Anharmonic zero-point energy of HSBr

In dimensionless normal coordinates q ∈ ℝ³, without rotational and Coriolis terms, model HSBr by H = Σωᵢ(pᵢ² + qᵢ²)/2 + V₃ + V₄ + 1.5Σqᵢ⁶, with pᵢ = −i∂ᵢ. In cm⁻¹, ω₁ = 2668 (S–H stretch), ω₂ = 860 (bend) and ω₃ = 409 (S–Br stretch), and

V₃ = −277q₁³ + 266q₁q₂² − 43q₁q₂q₃ − 14q₂³ − 28q₂²q₃ − 18q₃³,
V₄ = 36q₁⁴ − 126q₁²q₂² − 1.5q₁²q₃² + 13q₂⁴ + 3.1q₂²q₃² + 1.2q₃⁴.

These are the leading terms, rounded, of a fit to B3LYP/def2-TZVPP gradients, and the sextic wall is added by hand. Bound the lowest eigenvalue E. All claims are about this model, not about experiment.

Bounds, including any figure marked "at least", are rounded outwards (lower ones down, upper ones up), and the threshold for t is rounded up. Widths and percentages come from the printed numbers.

The wall is needed. Without it, the potential along q = t(1, 1, 0) is 1764t² − 25t³ − 77t⁴, negative beyond t = 4.63, so a wave packet moved out there has arbitrarily low energy.

The harmonic ground state has energy 1968.5, plus ¾(36 + 13 + 1.2) + ¼(−126 − 1.5 + 3.1) = 6.55 from V₄ and 8.4375 from the wall. So E ≤ 1983.4875. At second order, V₃'s mean slopes lower this by 282.5²/5336 + 21²/1720 + 41²/818 = 17.27, and its three-quantum states by 11.63 (7.19 from q₁³). The result, 1954.59, is no bound.

For polynomials Wᵢ(q), ‖(∂ᵢ + Wᵢ)ψ‖² ≥ 0 says that pᵢ² ≥ ∂ᵢWᵢ − Wᵢ². So E ≥ L if the potential plus Σωᵢ(∂ᵢWᵢ − Wᵢ²)/2 − L is a sum of squares. A semidefinite program finds W and a Gram matrix of size 20, which are then made exact and checked. The slack is the distance from L to the best upper bound, 1955.90, relative to the 27.6 by which the harmonic state lies above that.

terms in Wᵢ | coefficients | L | slack | time
linear | 12 | 1406.0 | 1990% | 80 ms
linear, and qᵢ², qᵢ³ | 18 | 1723.8 | 841% | 90 ms
any quadratic (without qᵢ³) | 30 | 1657.0 | 1080% | 100 ms
cubic in qᵢ and one other mode | 48 | 1940.5 | 56% | 200 ms
any cubic | 60 | 1950.5 | 20% | 200 ms

Ritz's method gives E ≤ 1966.60 with up to 2 quanta (10 states), 1956.06 with up to 4 quanta (35 states), 1955.93 with up to 6 quanta (84 states) and 1955.90 with up to 14 quanta (680 states).

The last certificate's largest terms are

W₁ ≈ 0.995q₁ − 0.101q₁² − 0.081 + 0.054q₂² − 0.027q₁q₂²
W₂ ≈ 0.992q₂ + 0.14q₁q₂ − 0.06q₁²q₂ − 0.025q₂q₃ − 0.018
W₃ ≈ 1.01q₃ − 0.07 − 0.041q₃² − 0.014q₂² − 0.014q₂

To first order, −277q₁³ calls for 3·(−277)/8004 = −0.10 as the coefficient of q₁² in W₁; the optimum has −0.10. The dual program is a relaxation: it minimizes the energy over moments of q that obey just these inequalities. The next table gives the fall in L when one Wᵢ alone is kept linear, and uncertified moments for linear W / cubic W / the best Ritz state.

mode | loss | ⟨q⟩ | ⟨q²⟩ | ⟨q⁴⟩
1 (2668) | 230 | −0.050 / 0.106 / 0.102 | 0.669 / 0.532 / 0.526 | 6.93 / 0.80 / 0.85
2 (860) | 9.6 | 0.076 / 0.025 / 0.025 | 1.014 / 0.508 / 0.504 | 15.67 / 0.80 / 0.76
3 (409) | 7.6 | 0.024 / 0.094 / 0.089 | 0.520 / 0.500 / 0.492 | 1.88 / 0.75 / 0.72

Of the first row's slack, the second row (one-mode terms) removes 58%, and the fourth (those and pairs of modes) 97%. For this model of HSBr, 1950.5 ≤ E ≤ 1955.90, a width of 0.28% of E. The harmonic value 1968.5 is too high by at least 12, and the second-order one is not excluded. With the wall raised from 1.5, the same methods give [1961, 1973] (width 12) at 4.5 and [1993, 2018] (width 25) at 15.

Gaps and ratios use the printed bounds unless stated. Intermediate decimals and uncertified values are each rounded from full precision. The final lower bound is the row 'any cubic', and needs its whole certificate, not just the terms printed.